Pairing of 7 active protons in orbits of a spherical Nilsson potential: quasi-spin bounds

Above a frozen core, the model keeps five levels (0d3/2, 1s1/2, 0f7/2, 0f5/2, 1p3/2) at ε = 0, 0.2, 4.5, 7.9, 8.3 MeV, with room for 2, 1, 4, 3, 2 time-reversed pairs. Of the 7 protons, one in 1p3/2 stays unpaired (seniority 1), and its fixed energy 8.3 is left out. With p_j pairs in level j, and S₊ = Σ S_j₊ creating a pair in any state,
H = 0.4 p₂ + 9 p₃ + 15.8 p₄ + 16.6 p₅ − G S₊S₋, G = 0.4 MeV.
Bound the lowest energy E in this sector.

Bounds are rounded outwards (lower ones down, upper ones up), and the terms that go into them to the safe side. Gaps come from the printed numbers, unless stated otherwise.

Blocking leaves Ω = 2, 1, 4, 3, 1 places for 3 pairs. The levels are quasi-spins 1, 1/2, 2, 3/2, 1/2, with S_j₊S_j₋ = p_j(Ω_j − p_j + 1). The Fermi sea p = (2, 1, 0, 0, 0) gives E ≤ 0.4 − 0.4·(2·1 + 1·1) = −0.8. The total quasi-spin is ≤ 11/2, so its Casimir gives S₊S₋ ≤ 3·9 = 27 and E ≥ 0.4 − 0.4·27 = −10.4. The state φ that attains 27 fills each level to 3/11, and has energy (3/11)·100.4 − 10.8 ≤ 16.582.

Cauchy–Schwarz. With weights w = 0.423, 0.299, 0.178, 0.076, 0.024 of sum 1, S₊S₋ ≤ Σ S_j₊S_j₋/w_j, so H ≥ Σ f_j(p_j) with convex f_j:
f₁ = −(0.4/0.423) p(3 − p), increments −1.891, 0
f₂ = 0.4 p − (0.4/0.299) p(2 − p), increments −0.938
f₃ = 9 p − (0.4/0.178) p(5 − p), increments 0.011, 4.506, 9.000, 13.494
f₄ = 15.8 p − (0.4/0.076) p(4 − p), increments 0.011, 10.537, 21.063
f₅ = 16.6 p − (0.4/0.024) p(2 − p), increments −0.067
The 3 smallest increments end at −0.067 (next: 0) and give p = (1, 1, 0, 0, 1), so E ≥ −1.8913 − 0.9378 + 0 + 0 − 0.0667 ≥ −2.896.

Barta. No off-diagonal element of H is positive, so E is at least the least local energy Hψ/ψ of any ψ > 0. With the amplitude Π x_j^p_j on each placement of the 3 pairs, Hψ/ψ = Σ 2ε_j p_j − G[3 + (Σ p_j/x_j)(Σ (Ω_j − p_j) x_j)]. For x = 1, 1, 0.152, 0.0921, 0.088, the five lowest of the 24 fillings p and the highest are
(2, 1, 0, 0, 0): 0.4 − 0.4·(3 + 3·0.9723) ≥ −1.967
(0, 0, 3, 0, 0): 27 − 0.4·(3 + 19.7369·3.5163) ≥ −1.961
(0, 0, 0, 2, 1): 48.2 − 0.4·(3 + 33.0792·3.7001) ≥ −1.959
(0, 0, 0, 3, 0): 47.4 − 0.4·(3 + 32.5733·3.696) ≥ −1.957
(0, 0, 2, 1, 0): 33.8 − 0.4·(3 + 24.0157·3.5762) ≥ −1.754
(1, 1, 0, 0, 1): 17 − 0.4·(3 + 13.3637·1.8843) ≥ 5.727
So E ≥ −1.967.

Two-level pieces. Write H as a sum of four pieces, each with one step of the spectrum and a share of G, so that E is at least the sum of their minima. With q pairs above level k, a piece is tridiagonal in q, for two quasi-spins that Perron–Frobenius makes maximal.
k | piece | quasi-spins | q | lowest ≥
1 | 0.4 q − 0.0004 S₊S₋ | 1, 9/2 | 1 to 3 | 0.3955
2 | 8.6 q − 0.3988 S₊S₋ | 3/2, 4 | 0 to 3 | −1.9560
3 | 6.8 q − 0.0004 S₊S₋ | 7/2, 2 | 0 to 3 | −0.0061
4 | 0.8 q − 0.0004 S₊S₋ | 5, 1/2 | 0 to 1 | −0.0097
Piece 1 has diagonal (0.3956, 0.7928, 1.1916) and off-diagonal −0.0004·(√32, √42). Shifted by −0.3955, its pivots are 0.000100, 0.346, 0.80 > 0.
Piece 2 has diagonal (−1.1964, 3.8144, 10.4204, 18.6216) and off-diagonal −0.3988·(√24, √56, √54). Shifted by 1.9560, its pivots are 0.760, 0.745, 0.428, 0.51 > 0.
Piece 4 has diagonal (−0.0096, 0.7924) and off-diagonal −0.0004·(√24). Shifted by 0.0097, its pivots are 0.000100, 0.76 > 0.
Summing all four, E ≥ −1.577.

Pair vibrations (RPA). Close the lowest two levels, with three pairs and energy 0.4. Let b = S_j₋/√Ω_j above and S_j₊/√Ω_j below. Then b†b is at most the number of excitations and [b, b†] ≤ 1, so Bogoliubov's sum of squares for true bosons, if stable, still bounds H from below. The modes solve
2/z + 1/(z − 0.4) + 4/(9 − z) + 3/(15.8 − z) + 1/(16.6 − z) = 1/0.4.
At z = 1.9779 the left side is at most 1.011174 + 0.633754 + 0.569631 + 0.217044 + 0.068390 < 1/0.4, so this chemical potential is stable, and the roots below that are ≤ 0.244 and 1.9779. Their shifts from the closed levels give the zero-point energy, so E ≥ 0.4 − (0.244 − 0) − (1.9779 − 0.4) ≥ −1.422.

The projected BCS state (S₁₊ + 0.96 S₂₊ + 0.066 S₃₊ + 0.037 S₄₊ + 0.035 S₅₊)³|blocked⟩/3! has a squared norm of about 0.987, the t³ coefficient of (1 + t)² (1 + 0.9216 t) (1 + 0.004356 t)⁴ (1 + 0.001369 t)³ (1 + 0.001225 t). It has ⟨p⟩ ≈ 1.96, 0.977, 0.0511, 0.0121, 0.00361 and, from unrounded values, Σ 2ε_j⟨p_j⟩ ≤ 1.10187 and ⟨S₊S₋⟩ ≥ 5.98076, so E ≤ 1.10187 − 0.4·5.98076 ≤ −1.2904. Barta's least and greatest local energies Hψ/ψ for a converged ψ > 0 (24 components, 10 ms) give −1.2967 ≤ E ≤ −1.2966, with ⟨p⟩ ≈ 1.96, 0.976, 0.0529, 0.0124, 0.00374. That upper bound is a gain of 0.4966 MeV on the sea, of which this projected state misses 1.2%.

The column G = 0.4 gives the gap from each lower bound above to −1.2966, as a share of that gain. The other two use their own gains, and retuned, unrounded bounds.
method | G = 0.1 | G = 0.4 | G = 1.6 | time
Casimir | 10359% | 1833% | 126% | <1 ms
Cauchy–Schwarz | 1325% | 322% | 64% | 70 ms
Barta | 187% | 135% | 8.8% | 40 ms
two-level pieces | 36% | 56% | 11% | 0.1 s
bosons | 2.3% | 25% | 64% | 90 ms